First hole band in a continuum model of twisted bilayer MoSe₂ at 1.5°, with a 10 meV bias

Take a moiré period of 12.6 nm and a mass of 0.6 mₑ, rounded so that a wave p = (h, j), in reciprocal vectors 60° apart, costs 21|p|² = 21(h² + hj + j²) meV. Summing over g = (1, 0), (−1, 1), (0, −1), and with illustrative couplings, one valley's holes see −10 Σ cos(g·r + 145°) + 5 in layer 1 and −10 Σ cos(g·r − 145°) − 5 in layer 2. Tunnelling out of layer 2 multiplies by −13 Σ exp(iq·r), over q = (−1/3, −1/3), (2/3, −1/3), (−1/3, 2/3). Bloch vector k has p = k + G + K in layer 1 and k + G − K in layer 2, with K = (1/3, 1/3). G is any reciprocal vector. With bands E₁(k) ≤ E₂(k) ≤ …, bound the first one's width W and the gap Δ = min E₂ − max E₁, and test whether the band is topological.

Bounds not marked as approximate are rounded outwards (lower ones down, upper ones up), scaled squared distances up and margins down. Percentages and bounds on W and Δ come from the printed numbers.

The potential is at least −32.2 and the tunnelling at most 39 in norm, so H ≥ 21|p|² − 71.2. Using that on the waves beyond a cutoff, in the Schur complement, gives a lower matrix to set against Ritz's. At Γ and ±K, combine each wave with its turns by 120°, which takes (1, 0) to (−1, 1), and by 240°, weighted by 1, ωᵐ and ω²ᵐ, with ω = exp(2πi/3). H conserves this rotation index m, and the waves with |p|² ≤ 1/3 give these small matrices:

k | m | layer: diagonal entry | size of coupling | lowest level ≤ | with more waves
Γ | 0 | 1: 7 + 5 − 10 cos 145° ≈ 20.19; 2: 7 − 5 − 10 cos 145° ≈ 10.19 | 26 | −11.28 | [−12.57, −12.56]
Γ | 1 | 1: 7 + 5 − 10 cos 265° ≈ 12.87; 2: 7 − 5 − 10 cos 265° ≈ 2.87 | 13 | −6.05 | [−11.44, −11.43]
Γ | 2 | 1: 7 + 5 − 10 cos 25° ≈ 2.937; 2: 7 − 5 − 10 cos 25° ≈ −7.063 | 13 | −15.99 | [−17.35, −17.34]
K | 0 | 1: 7 + 5 − 10 cos 145° ≈ 20.19; 2: −5 | 13√3 | −18.20 | [−20.17, −20.16]
K | 1 | 1: 7 + 5 − 10 cos 25° ≈ 2.94 | – | 2.94 | [−9.47, −9.46]
K | 2 | 1: 7 + 5 − 10 cos 265° ≈ 12.872 | – | 12.88 | [−6.45, −6.44]
−K | 0 | 1: 5; 2: 7 − 5 − 10 cos 145° ≈ 10.19 | 13√3 | −15.07 | [−16.88, −16.87]
−K | 1 | 2: 7 − 5 − 10 cos 25° ≈ −7.06 | – | −7.06 | [−15.96, −15.95]
−K | 2 | 2: 7 − 5 − 10 cos 265° ≈ 2.872 | – | 2.88 | [−8.84, −8.83]

In the whole zone |k| ≤ 1/√3, and one lower matrix serves for all levels below −8 if the omitted waves lie higher:

waves | omitted waves at least | upper − lower for E₁ and E₂ at the corners
24 | 21(√(13/3) − 1/√3)² − 71.2 ≈ −24 | no bound
42 | 21(√(19/3) − 1/√3)² − 71.2 ≈ 8 | up to about 0.16
72 | 21(√(31/3) − 1/√3)² − 71.2 ≈ 75 | up to about 0.00027

The rotations and a mirror with complex conjugation leave 1/6 of the zone, a triangle with corners Γ = (0, 0), K′ = (2/3, −1/3) and K = (1/3, 1/3) (K′ is equivalent to −K). Cut it into cells, and let μ ≤ E₁ be the lower matrix's least eigenvalue. For any point c, μ − 21|k − c|² is concave in k, so its least value at the corners bounds the whole cell. With rounded entries, four triangles give E₁ ≥ −20.56:

corners | μ there | c | 21 × squared distance to c | least difference
Γ, (1/3, −1/6), (1/6, 1/6) | −17.35, −17.72, −19.00 | (0.19, 0.12) | 1.54, 1.30, 0.04 | −19.04
(1/6, 1/6), (1/3, −1/6), K | −19.00, −17.72, −20.17 | (0.33, 0.2) | 0.70, 2.80, 0.39 | −20.56
(1/3, −1/6), (1/2, 0), K | −17.72, −19.02, −20.17 | (0.33, 0.2) | 2.80, 0.74, 0.39 | −20.56
(1/3, −1/6), K′, (1/2, 0) | −17.72, −16.88, −19.02 | (0.48, −0.02) | 1.36, 1.57, 0.03 | −19.08

From above, freeze each cell's lowest state at its centre. Its energy is convex in k, so the corners prove E₁ ≤ −16.10:

corners | frozen state's energy there
Γ, (1/3, −1/6), (1/6, 1/6) | −16.41, −17.14, −18.20
(1/6, 1/6), (1/3, −1/6), K | −18.91, −16.26, −19.62
(1/3, −1/6), (1/2, 0), K | −16.27, −18.94, −19.62
(1/3, −1/6), K′, (1/2, 0) | −17.09, −16.10, −18.36

E₂ is bounded from below like E₁, after adding to the lower matrix a large multiple of the projector on the centre's lowest state, which has rank one. Conversely, E₁ ≤ −20.1654 at K, E₁ ≥ −16.8740 at −K and E₂ ≤ −15.9523 at −K, so Δ ≤ 0.9217 and W ≥ 3.2914. The slack is the distance to that, as a share of it. Now bisect the worst cell repeatedly, each half keeping its parent's bound if that is better. Here the corner values and distances aren't rounded.

triangles, at most | min E₁ ≥ | max E₁ ≤ | min E₂ ≥ | W ≤ | slack | time
4 | −20.54 | −16.10 | −16.31 | 4.44 | 35% | 0.2 s
16 | −20.168 | −16.789 | −15.953 | 3.379 | 2.7% | 0.8 s
64 | −20.1674 | −16.8739 | −15.9529 | 3.2935 | 0.064% | 1.2 s

So 3.2914 ≤ W ≤ 3.2935 and 0.9210 ≤ Δ ≤ 0.9217 meV. The band is isolated, with Δ/W ≥ 0.27, and has m = 2, 0 and 0 at Γ, K and −K. Up to sign, their sum is the Chern number modulo 3, so it isn't zero.

As the bias (half of which is added to layer 1, and half taken from the last layer) varies from its 10 meV, these are the lowest state's m and the least margin by which it lies below the next:

bias | Γ | K | −K
0 | 2, by 3.8 | 0, by 5.5 | 0, by 5.5
5 | 2, by 4.1 | 0, by 8.1 | 0, by 3.1
15 | 2, by 5.6 | 0, by 13 | 1, by 1.0
40 | 2, by 9.1 | 0, by 18 | 1, by 7.5
80 | 2, by 10 | 0, by 20 | 1, by 10

So bands 1 and 2 touch at −K between 5 and 15.